Exactly solvable pieces for the spin-1/2 Heisenberg model on a modulated face-centred cubic lattice, J = (1/3, 2/3, 1)

Spins 1/2 sit on an infinite face-centred cubic lattice with a periodic pattern of couplings. Its 3D cell has two sites (A1, A2), and A1(1,0,0) is A1 shifted by (1,0,0) cells. Each cell's twelve bonds form three symmetry classes:
class 1, J₁ = 1/3: A1–A1(1,0,0), A2–A2(0,1,0) (making chains)
class 2, J₂ = 2/3: A1–A2, A1–A2(−1,0,0), A1–A2(0,1,0), A1–A2(0,0,1), A1–A2(−1,1,0), A1–A2(−1,0,1), A1–A2(0,1,1), A1–A2(−1,1,1) (making a connected net)
class 3, J₃ = 1: A1–A1(0,1,0), A2–A2(1,0,0) (making chains)
H = Σ J Sᵢ·Sⱼ counts each bond once, with ħ = 1. Bound the ground-state energy per site, e.

Decimal bounds are rounded outwards (lower ones down, upper ones up). Gaps and percentages come from the printed numbers.

Let cₖ be the mean of ⟨S·S⟩ over class k. The classes have 1, 4 and 1 bonds per site, so e = (1/3)c₁ + (8/3)c₂ + c₃. An operator inequality on a small piece, averaged over its symmetry copies, constrains c₁, c₂ and c₃ in any state. Minimizing e under such constraints gives a lower bound. A piece's sites are numbered as listed, and a sum of spins shares its letter with its quantum number.

Single bonds allow −3/4 ≤ c₁, c₂, c₃ ≤ 1/4, so e ≥ −3, with the optimum c = (−3/4, −3/4, −3/4).

Stars.
(a) On the four-arm star {A1, A1(1,0,0), A1(−1,0,0), A1(0,1,0), A1(0,−1,0)}, K = S₂+S₃+S₄+S₅ and T = S₁+K give S₁·K = (1/2)T(T+1) − (1/2)K(K+1) − 3/8, with minimum −3/2 at (K, T) = (2, 3/2) (next −1 at (1, 1/2), then 0 at (0, 1/2)). Its bonds 1–2, 1–3 (class 1) and 1–4, 1–5 (class 3) give 2c₁ + 2c₃ ≥ −3/2, which the last optimum's −3 violates.
(b) On the ten-arm star {A1, A2, A1(0,1,0), A1(0,−1,0), A2(−1,0,0), A2(0,1,0), A2(0,0,1), A2(−1,1,0), A2(−1,0,1), A2(0,1,1), A2(−1,1,1)}, K = S₂+…+S₁₁ and T = S₁+K give S₁·K = (1/2)T(T+1) − (1/2)K(K+1) − 3/8, with minimum −3 at (K, T) = (5, 9/2) (next −5/2 at (4, 7/2), then −2 at (3, 5/2)). Its bonds 1–2, 1–5, 1–6, 1–7, 1–8, 1–9, 1–10, 1–11 (class 2) and 1–3, 1–4 (class 3) give 8c₂ + 2c₃ ≥ −3, which the last optimum's −15/2 violates.
By (a) and (b), e = (1/6)(2c₁ + 2c₃) + (1/3)(8c₂ + 2c₃) ≥ −1/4 − 1 = −5/4, now at c = (−1/4, −1/4, −1/2).

Simplices.
(c) On the triangle {A1, A2, A1(0,−1,0)}, T = S₁+S₂+S₃ gives S₁·S₂ + S₁·S₃ + S₂·S₃ = (1/2)T(T+1) − 9/8, with minimum −3/4 at T = 1/2 (next 3/4 at 3/2). Its bonds 1–2, 2–3 (class 2) and 1–3 (class 3) give 2c₂ + c₃ ≥ −3/4, which the last optimum's −1 violates.
(d) The triangle {A1, A2, A2(0,1,0)} has the levels of (c). Its bonds 2–3 (class 1) and 1–2, 1–3 (class 2) give c₁ + 2c₂ ≥ −3/4, which the last optimum's −3/4 just meets.
By (c) and (d), e = (2c₂ + c₃) + (1/3)(c₁ + 2c₂) ≥ −3/4 − 1/4 = −1, now at c = (−1/8, −5/16, −1/8).

Complete multipartite pieces gain nothing, as c = (−1/4, −1/4, −1/4) has the same energy and satisfies the earlier ones and all 10 inequalities kept for these pieces, which aren't listed here.

Pieces with weighted inner bonds.
(e) On the 5-site piece {A1, A1(0,1,0), A2, A1(0,−1,0), A2(−1,0,0)}, K = S₃+S₄+S₅, L = S₂+K and T = S₁+L give 3S₁·L + S₃·S₄ + S₃·S₅ + S₄·S₅ = (3/2)T(T+1) − (3/2)L(L+1) + (1/2)K(K+1) − 9/4, with minimum −15/4 at (K, L, T) = (1/2, 1, 1/2) and (3/2, 2, 3/2) (next −9/4 at (3/2, 1, 1/2)). Its bonds 1–3, 1–5, 3–4, 4–5 (class 2) and 1–2, 1–4, 3–5 (class 3), counted with their weights, give 8c₂ + 7c₃ ≥ −15/4, which the last optimum's −15/4 just meets.
(f) On the 6-site piece {A1, A1(0,1,0), A2(0,1,0), A2(−1,1,0), A2(0,1,1), A2(−1,1,1)}, K = S₁+S₂, L = S₃+S₄+S₅+S₆ and T = K+L give K·L + 3S₁·S₂ = (1/2)T(T+1) − (1/2)L(L+1) + K(K+1) − 9/4, with minimum −9/4 at (K, L, T) = (0, 0, 0), (0, 1, 1), (0, 2, 2) and (1, 2, 1) (next −5/4 at (1, 1, 0)). Its bonds 1–3, 1–4, 1–5, 1–6, 2–3, 2–4, 2–5, 2–6 (class 2) and 1–2 (class 3), counted with their weights, give 8c₂ + 3c₃ ≥ −9/4, which the last optimum's −11/4 violates.
(g) The 6-site piece {A1, A2, A1(1,0,0), A1(0,−1,0), A2(−1,0,0), A2(0,1,0)} has the levels of (f). Its bonds 1–3, 2–6 (class 1), 1–2, 1–5, 1–6, 2–3, 2–4 (class 2) and 1–4, 2–5 (class 3), counted with their weights, give 2c₁ + 7c₂ + 2c₃ ≥ −9/4, which the last optimum's −11/4 violates.
By (e), (f) and (g), e = (5/192)(8c₂ + 7c₃) + (31/192)(8c₂ + 3c₃) + (1/6)(2c₁ + 7c₂ + 2c₃) ≥ −25/256 − 93/256 − 3/8 = −107/128, now at c = (−33/128, −9/64, −3/8).

Trial states give upper bounds.
Put A2 down and A1 up in every cell. Then 0 of 2, 8 of 8 and 0 of 2 bonds are antiparallel, so c = (1/4, −1/4, 1/4) and e ≤ −1/3 < −0.3333.
On each antiparallel bond, with i up and j down, now apply exp(−2iθ SˣᵢSʸⱼ), and write s = sin θ, u = cos θ. These gates commute, and a partner of spin S shortens a site's mean spin by u^(2S). Summing 2S over a site's partners gives m = 8. With g = uᵐ⁻¹, a gated bond's ⟨S·S⟩ is multiplied by gᵢgⱼ + s(gᵢ + gⱼ), and any other's by u^(2S) for each partner that its ends don't share:
  c₁ = (1/4)u⁸
  c₂ = −(1/4)u¹⁴ − (1/2)su⁷
  c₃ = (1/4)u⁸
At s = 0.18, c ≈ (0.2191, −0.2787, 0.2191) and e ≤ −0.4510.
Or isolate the bonds {A1, A1(0,1,0)} and {A2, A2(1,0,0)}, repeated by (1,1,0), (1,−1,0) and (0,0,1). Rotation-averaged ground states make all other bonds vanish. So e ≤ (−2 × 3/4)/4 = −3/8 = −0.375.

Each row keeps the pieces above it, except in the last column. Gaps run from the exact fractions above to the −0.4510 of the gated state, relative to its magnitude.
pieces added | inequalities kept for these pieces (the strongest for each left side) | e ≥ | gap | e ≥ from these and single bonds
single bonds | 6 | −3.0000 | 565% | −3.0000
stars | 21 | −1.2500 | 177% | −1.2500
simplices | 2 | −1.0000 | 122% | −1.0000
complete multipartite pieces | 10 | −1.0000 | 122% | −1.3334
pieces with weighted inner bonds | 166 | −0.8360 | 85% | −0.8360
The last column also rests on:
  c₁ + 6c₂ + c₃ ≥ −2, from equal weights on the square pyramid {A1, A2, A2(0,0,1), A1(1,0,0), A1(0,−1,0)}
  for complete multipartite pieces, e = (1/9)(−c₁) + (5/9)c₃ + (4/9)(c₁ + 6c₂ + c₃) ≥ −1/36 − 5/12 − 8/9 = −4/3
Of the inequalities kept in all rows together, 191 aren't printed above, as no bound in the table needs them.

So −0.8360 ≤ e ≤ −0.4510. The gated state leaves slack 3.0541 in (e), 0.6777 in (f) and 1.1755 in (g). Multiplied by 5/192, 31/192 and 1/6, that is 21%, 28% and 51% of the gap of 0.3850. With e ≤ −0.4510, single bonds and the lettered inequalities force c₁ ≥ −0.650; −0.375 ≤ c₂ ≤ 0.082; c₃ ≥ −0.630.

Varying J₂ alone also uses:
  2c₃ ≥ −1, from equal weights on the two-arm star {A1, A1(0,1,0), A1(0,−1,0)}
  3c₁ + 5c₂ + 6c₃ ≥ −4, from weights 3 (1–2, 1–3, 1–4, 1–5) and 1 (3–4, 3–5) on the 5-site piece {A1, A1(0,1,0), A2, A1(1,0,0), A1(0,−1,0)}
  4c₁ + 16c₂ ≥ −4, from weights 2 (1–2, 1–3, 1–4, 1–5, 1–6, 1–7, 1–8, 1–9) and 1 (2–3, 4–5, 6–7, 8–9) on the four-triangle windmill {A1, A2, A2(0,1,0), A2(−1,0,0), A2(−1,1,0), A2(0,0,1), A2(0,1,1), A2(−1,0,1), A2(−1,1,1)}
  16c₂ + 4c₃ ≥ −4, from weights 2 (1–2, 1–3, 1–4, 1–5, 1–6, 1–7, 1–8, 1–9) and 1 (2–3, 4–5, 6–7, 8–9) on the four-triangle windmill {A1, A2, A2(−1,0,0), A2(0,1,0), A2(−1,1,0), A2(0,0,1), A2(−1,0,1), A2(0,1,1), A2(−1,1,1)}
The bound is then a broken line:
J₂ | optimal c | e ≥
0 to 4/21 | (−1/4, −1/32, −1/2) | −7/12 − (1/8)J₂
4/21 to 59/252 | (−7/22, −1/11, −19/44) | −71/132 − (4/11)J₂
59/252 to 27/56 | (−33/100, −11/100, −41/100) | −13/25 − (11/25)J₂
27/56 to 53/72 | (−33/128, −9/64, −3/8) | −59/128 − (9/16)J₂
53/72 to 23/24 | (−7/32, −3/16, −1/4) | −31/96 − (3/4)J₂
23/24 to 4/3 | (−2/9, −7/36, −2/9) | −8/27 − (7/9)J₂
4/3 to 2 | (1/4, −5/16, 1/4) | 1/3 − (5/4)J₂